Orientation of HMgCl in 30 kV/cm

Treat HMgCl as a rigid linear rotor with B = 6.532 GHz. A static field of 30 kV/cm acts on its dipole of 1.63 D (B3LYP/def2-TZVPPD). The coupling is 0.5034 GHz per D·kV/cm. In units of B, rounded, with constants dropped and nuclear spin ignored,

H = J² − 3.77 cos θ,

where θ is the angle between axis and field. The angular momentum J has projection M = 0 on the field. Bound the lowest energy E in this sector, and its ⟨cos θ⟩. All claims are about this model, not about experiment.

Bounds, including derived ones and the tabulated min U and max U, are rounded outwards (lower ones down, upper ones up). Slacks come from the printed numbers.

Put c = cos θ and write the state's θ dependence as f(c). Then H takes f to −(1 − c²)f″ + 2cf′ + (−3.77c)f. Dropping the derivatives gives E ≥ −3.77, from c = 1. The field-free state f = 1 has ⟨c⟩ = 0 and ⟨c²⟩ = 1/3, so E ≤ 0.000.

For f = exp(∫W dc) the local energy is

U = −3.77c + 2cW − (1 − c²)(W′ + W²),

and Barta's inequalities put E between its least and greatest values on [−1, 1]. The least is concave in W, so finding a good polynomial W is a convex problem.

W = 1.1 gives U = −1.21 − 1.57c + 1.21c², with minimum −1.719 at c = 0.65.

W = 1.327 − 0.24c gives U ≈ −1.52093 − 0.47904c + 0.98333c² − 0.63696c³ + 0.0576c⁴, with minima −1.5947 at c = 0.37 and −1.5960 at c = 1.

W = 1.405 − 0.4065c + 0.106c² gives U ≈ −1.567525 − 0.029735c + 0.291423c² − 0.632087c³ + 0.451866c⁴ − 0.086178c⁵ + 0.011236c⁶, with minima −1.56839 at c = 0.06 and −1.56870 at c = 0.82.

In the table, Ritz's upper bound uses a polynomial f of one degree more than W. Degree 25 gives E ≤ −1.55902578, which is 1.56 below the field-free state's energy. Slack is the distance from min U up to that bound, relative to 1.56. The moments are those of the dual optimum, an uncertified distribution on the lowest points of U.

degree of W | min U | slack | max U | Ritz | ⟨c⟩ | ⟨c²⟩ | time
0 | −1.72 | 10% | 1.6 | −1.39 | 0.644 | 0.415 | 30 ms
1 | −1.596 | 2.4% | 0.7 | −1.5528 | 0.630 | 0.491 | 50 ms
2 | −1.5688 | 0.63% | 0.0 | −1.558945 | 0.628 | 0.502 | 60 ms
3 | −1.5626 | 0.23% | −0.5 | −1.55902535 | 0.628 | 0.505 | 90 ms
5 | −1.55958 | 0.036% | −1.16 | −1.55902578 | 0.628 | 0.506 | 100 ms
7 | −1.559120 | 0.0060% | −1.44 | −1.55902578 | 0.628 | 0.506 | 200 ms
10 | −1.5590318 | 0.00039% | −1.546 | −1.55902578 | 0.628 | 0.507 | 400 ms

The state of degree 25 has ⟨c⟩ = 0.628 and ⟨c²⟩ = 0.507. Altogether −1.5590318 ≤ E ≤ −1.55902578, or about −10.18 GHz for HMgCl. Barta's lower bound is closer than Ritz's upper one at degree 0. The constant W = 3.77/2 would make U flat, and the bound exact, if the cos²θ coupling were W² ≈ 3.55 in place of 0.

E is concave in the coupling x = 3.77 of cos θ, with slope −⟨cos θ⟩. Lower bounds on either side (each from its own W), with the Ritz bound at x (rounded up), therefore enclose the slope. W of degree 0 gives E ≥ −0.14 at x = 0.77 and E ≥ −3.81 at 6.77, so (−0.14 + 1.55)/3 ≤ ⟨cos θ⟩ ≤ (−1.55 + 3.81)/3, or 0.47 ≤ ⟨cos θ⟩ ≤ 0.76. W of degree 1 gives E ≥ −1 at x = 2.77 and E ≥ −2.25 at 4.77, so (−1 + 1.55)/1 ≤ ⟨cos θ⟩ ≤ (−1.55 + 2.25)/1, or 0.55 ≤ ⟨cos θ⟩ ≤ 0.70. W of degree 10 gives E ≥ −1.552753 at x = 3.76 and E ≥ −1.565317 at 3.78, so (−1.552753 + 1.559025)/0.01 ≤ ⟨cos θ⟩ ≤ (−1.559025 + 1.565317)/0.01, or 0.6272 ≤ ⟨cos θ⟩ ≤ 0.6292. The mean dipole of HMgCl along the field is between 1.0223 and 1.0256 D.

Gaps and ratios use the printed bounds unless stated. Intermediate decimals and uncertified values are each rounded from full precision. The final lower bound is the table's at degree 10.